Effective mass along ∇z from the ground state's density, in a hexagonal lattice with space group P6̄c2

In the infinite continuum, H = −∇² + (∇²√ρ)/√ρ has ground state √ρ, where

ρ = 1 + 0.1 C₁ − 0.3 C₂
C₁ = sin x − sin y − sin(x − y)
C₂ = [sin(2x − y) − sin(x − 2y) − sin(x + y)] sin z

The coordinates are the phases of the reciprocal basis vectors, in which ∇² = ∂x² + ∂x∂y + ∂y² + 1.5∂z². For small k along ∇z the lowest band is φ|k|². Bound φ = m/m*, which is also a mean-field condensate's superfluid fraction at this density.

Bounds are rounded outwards (lower ones down, upper ones up). Percentages come from the printed numbers.

For periodic u, the state √ρ exp(iκ(z + u)) has energy κ²J, where J = ⟨ρ|∇(z + u)|²⟩ is a mean over the cell. The best u is exact to order κ², so φ = min J/1.5. Subdividing the cell proves 0.21 ≤ ρ ≤ 1.79, so φ ≥ 0.21. By Cauchy–Schwarz, any conserved current also gives a lower bound. A uniform one gives φ ≥ 1/⟨1/ρ⟩ ≥ 0.89, and straight streamlines (Leggett) the mean of each line's harmonic mean, φ ≥ 0.92. At fixed z, ρ averages to 1, so no u(z) improves on φ ≤ 1.

Any u has a residual r = ∇·ρ∇(z + u), and correcting it would lower J by exactly ⟨r (−∇·ρ∇)⁻¹ r⟩. Replacing ρ there by its extremes puts the minimum between J − R/0.21 and J − R/1.79, where R = ⟨r (−∇²)⁻¹ r⟩. These six waves are needed, with −∇²f = tf:

wave | t | mean square
f₁ = [sin(2x − y) − sin(x − 2y) − sin(x + y)] cos z | 4.5 | 3/4
f₂ = sin 2z | 6 | 1/2
f₃ = [cos(3x − 2y) − cos(3x − y) − cos(2x − 3y) + cos(2x + y) + cos(x − 3y) − cos(x + 2y)] cos z | 8.5 | 3/2
f₄ = [cos(2x − y) + cos(x − 2y) + cos(x + y)] sin 2z | 9 | 3/4
f₅ = [cos 3x + cos 3y + cos(3x − 3y)] sin 2z | 15 | 3/4
f₆ = [cos(4x − 2y) + cos(2x − 4y) + cos(2x + 2y)] sin 2z | 18 | 3/4

∇z·∇C₁ = 0 and ∇z·∇C₂ = 1.5 f₁. So u = 0 has r = −0.45 f₁ and R = 0.45²×(3/4)/4.5 ≈ 0.03375, giving 0.892 ≤ φ ≤ 0.988, which gains nothing from below. Next vary u in f₁.

−∇·(C₁∇f₁) = 3 f₃
−∇·(C₂∇f₁) = (9/4) f₂ − (9/4) f₄ + (15/4) f₅ − (9/4) f₆

With coefficient c₁, J = 1.5 + 0.675 c₁ + 3.375 c₁². Near its minimum, u = −0.1 f₁ has J ≈ 1.46625 and
r = −0.0675 f₂ + 0.03 f₃ + 0.0675 f₄ − 0.1125 f₅ + 0.0675 f₆.
Then R ≈ 0.00174 (its largest parts being 36% from f₅, 22% from f₄ and 22% from f₂), so 0.9719 ≤ φ ≤ 0.9769. The best u has the symmetry of ∇z·∇ρ, and all such waves up to a cutoff give:

symmetrized waves in u | J/1.5 ≤ | φ ≥ | φ ≤ | width/(1 − φ) | time
1 with t ≤ 4.5 | 0.9776 | 0.9719 | 0.9769 | 21% | 1 ms
4 with t ≤ 7 | 0.9773 | 0.9727 | 0.9768 | 17% | 0.7 ms
9 with t ≤ 10 | 0.9769 | 0.9739 | 0.9766 | 11% | 0.8 ms
20 with t ≤ 19 | 0.97618 | 0.97587 | 0.97615 | 1.2% | 2 ms
44 with t ≤ 29.5 | 0.97613 | 0.97600 | 0.97612 | 0.50% | 3 ms
102 with t ≤ 50.5 | 0.976094 | 0.976081 | 0.976093 | 0.050% | 3 ms
228 with t ≤ 85 | 0.97608980 | 0.97608894 | 0.97608970 | 0.0032% | 4 ms
507 with t ≤ 140.5 | 0.97608950 | 0.97608946 | 0.97608950 | 0.00017% | 28 ms

So 1.02449621 ≤ m*/m ≤ 1.02449626. Second order in ρ − 1 gives 1 − 0.03375/1.5, which is provably too high, by about 5.9% of 1 − φ. Along ∇x, φ lies in [0.9680, 0.9681], so that direction is heavier.

Changing the modulation gives:

ρ | second order | certified φ
1 + 0.05 C₁ − 0.15 C₂ | 0.9944 | [0.9942, 0.9943]
1 − 0.3 C₂ | 0.9775 | [0.9762, 0.9763]
1 + 0.1 C₁ | 1 | 1